Temple's bound for H₈⁷⁺ as a piece of the square lattice

Nuclei 1–8, each of charge 1, are fixed in the xy plane at (0,1), (1,0), (1,1), (1,2), (2,0), (2,2), (3,0) and (3,2), in units of 1.5. An electron in ℝ³, at distances r₁, …, r₈ from them, has H = −½Δ − 1/r₁ − … − 1/r₈ in atomic units. We enclose its ground energy E from a trial function's mean ⟨H⟩ and variance σ².

Bounds are rounded outwards (lower ones down, upper ones up), and gaps come from the printed numbers. Each basis's ⟨H⟩ and Eckart's numerator are rounded up, and ρ and Eckart's denominator down.

The point group C₂v makes the sites within {2,4}, {5,6} and {7,8} equivalent. The distances, which the sums use unrounded, are
site | to 1 | to 2 | to 3 | to 4 | to 5 | to 6 | to 7 | to 8 | others' charge/distance, summed | ⟨H⟩ in its 1s orbital
1 | 0 | 2.12 | 1.5 | 2.12 | 3.35 | 3.35 | 4.74 | 4.74 | 2.63 | −3.00
2 | 2.12 | 0 | 1.5 | 3 | 1.5 | 3.35 | 3 | 4.24 | 3.01 | −3.31
3 | 1.5 | 1.5 | 0 | 1.5 | 2.12 | 2.12 | 3.35 | 3.35 | 3.54 | −3.74
5 | 3.35 | 1.5 | 2.12 | 3.35 | 0 | 3 | 1.5 | 3.35 | 3.03 | −3.34
7 | 4.74 | 3 | 3.35 | 4.24 | 1.5 | 3.35 | 0 | 3 | 2.38 | −2.78

The ground state has no node, so the group leaves it unchanged, and all trial functions below are invariant too. If ρ is at most the next level of that symmetry, then ⟨(H−E)(H−ρ)⟩ ≥ 0, so E ≥ ⟨H⟩ − σ²/(ρ − ⟨H⟩) once ⟨H⟩ < ρ. Birman–Schwinger with N Sturmian shells on each of the 8 sites and a bounded tail certifies these floors under the first three such levels:
N | lowest | second | third | time
2 | −5.82 | −5.67 | −5.57 | 40 ms
4 | −4.21 | −3.65 | −3.26 | 50 ms
6 | −4.05 | −3.40 | −2.85 | 0.1 s
8 | −4.03 | −3.36 | −2.79 | 0.4 s
12 | −4.017 | −3.349 | −2.760 | 8.7 s
So take ρ = −3.35.

As a first trial function u, add up
−e^(−0.2r₁²) + 2e^(−1.5r₁²);
−e^(−0.2rᵢ²) + 4e^(−1.5rᵢ²) for i = 2,4;
5e^(−0.2r₃²) + 10e^(−1.5r₃²);
3e^(−1.5rᵢ²) for i = 5,6.
With T = −½Δ and V = T − H, normalized u has ⟨T⟩ = 0.827, ⟨V⟩ = 4.758, ‖Tu‖² = 2.016, 2⟨Tu,Vu⟩ = 10.072 and ⟨V²⟩ = 24.419. So ⟨H⟩ is in [−3.932, −3.931] and σ² = ‖Hu‖² − ⟨H⟩² ≈ 2.016 − 10.072 + 24.419 − 15.454, from unrounded integrals, is at most 0.909, which gives E ≥ −3.932 − 0.909/0.581 ≥ −5.50.

Now give each site Gaussians with exponents 0.04×2.5ʲ, j = 0–31 for s, 1–10 for p, 1–6 for d and 2–4 for f, and keep their combinations of that symmetry; the interval integrals take 45 s. Temple uses the Ritz vector, and Lehmann's bound is Temple's maximized over the basis, which grows in j or in angular momentum, whichever gives the smaller σ². The split is the percentage of σ² within 0.1 of a site, from 0.1 to 1, and beyond 1 (uncertified).
basis | size | ⟨H⟩ | σ² ≤ | split | Temple | Lehmann | its gap/(−E)
s, j≤3 | 20 | −3.944 | 0.718 | 39/52/9 | −5.16 | −5.08 | 28%
s, j≤6 | 35 | −3.997 | 0.379 | 76/19/5 | −4.59 | −4.54 | 14%
s, j≤10 | 55 | −3.998 | 0.117 | 52/31/17 | −4.18 | −4.17 | 4.3%
s, j≤15 | 80 | −3.9989 | 0.0628 | 12/56/32 | −4.096 | −4.083 | 2.1%
sp, j≤15 | 160 | −4.0129 | 0.0146 | 48/35/17 | −4.035 | −4.032 | 0.48%
spd, j≤15 | 238 | −4.01385 | 0.00658 | 96/3/1 | −4.0238 | −4.0234 | 0.24%
spd, j≤20 | 263 | −4.01385 | 0.000926 | 70/19/11 | −4.0153 | −4.0152 | 0.034%
spd, j≤25 | 288 | −4.013852 | 0.000367 | 23/49/28 | −4.01441 | −4.01430 | 0.011%
spdf, j≤25 | 336 | −4.013870 | 0.000141 | 54/29/17 | −4.01409 | −4.01405 | 0.0045%
spdf, j≤31 | 366 | −4.0138704 | 7.96×10⁻⁵ | 19/52/29 | −4.013991 | −4.013955 | 0.0021%
In the last row Temple's bound is 7.96×10⁻⁵/0.664 ≈ 0.00012 under ⟨H⟩, and beats the Sturmian floor −4.017.

Raising the top exponent from 37253 to 3.6×10⁶ divides σ² by 7.1 and lifts Temple's bound by 0.0085, while the unrounded ⟨H⟩ moves by 7×10⁻⁹. A missing cusp costs variance in proportion to (charge × ψ)² at the site. The best ψ has |ψ| = 0.18 at {1}, |ψ| = 0.29 at {2,4}, |ψ| = 0.62 at {3}, |ψ| = 0.21 at {5,6} and |ψ| = 0.044 at {7,8}, which, counting every site, predicts shares of 5%, 25%, 57%, 13% and <1% (rounded to total 100%); within 0.1 of the sites, the row spd, j≤15 has 5%, 25%, 56%, 13% and 1%.

Leaving out some of the 366 functions moves the two unrounded bounds as follows:
left out | ⟨H⟩ rises by | Lehmann falls by
j>10 | 5.9×10⁻⁶ | 0.085
exponents up to 0.1 | 8.2×10⁻⁷ | 5.4×10⁻⁶
p | 0.00055 | 0.011
d | 0.00038 | 0.0050
f | 1.8×10⁻⁵ | 0.00025
those on {1} | 0.0018 | 0.0022
those on {2,4} | 0.010 | 0.11
those on {3} | 0.023 | 0.033
those on {5,6} | 0.0055 | 0.0038
those on {7,8} | 0.00022 | 0.00027

The second level's floor from N = 2, −5.67, is under E itself and can't serve as ρ. With ρ = −3.65 from N = 4, Temple's last gap would be 0.00022 in place of 0.00012. Ignoring symmetry, ρ couldn't exceed the first excited level, about −3.481 (uncertified), which would widen the gap at least 1.2-fold. Lehmann's method with two levels under ρ = −2.76 gives E ≥ −4.013915. Its floor for the second level of this symmetry, with the second Ritz value, puts that level in [−3.344247, −3.344151], which is [0.66962, 0.66977] above E. By Eckart's inequality, at most (⟨H⟩ − E)/(ρ − E) ≤ 4.5×10⁻⁵/0.663 ≤ 6.8×10⁻⁵ of the last Ritz vector's squared norm lies outside the true state. Altogether −4.013915 ≤ E ≤ −4.0138704.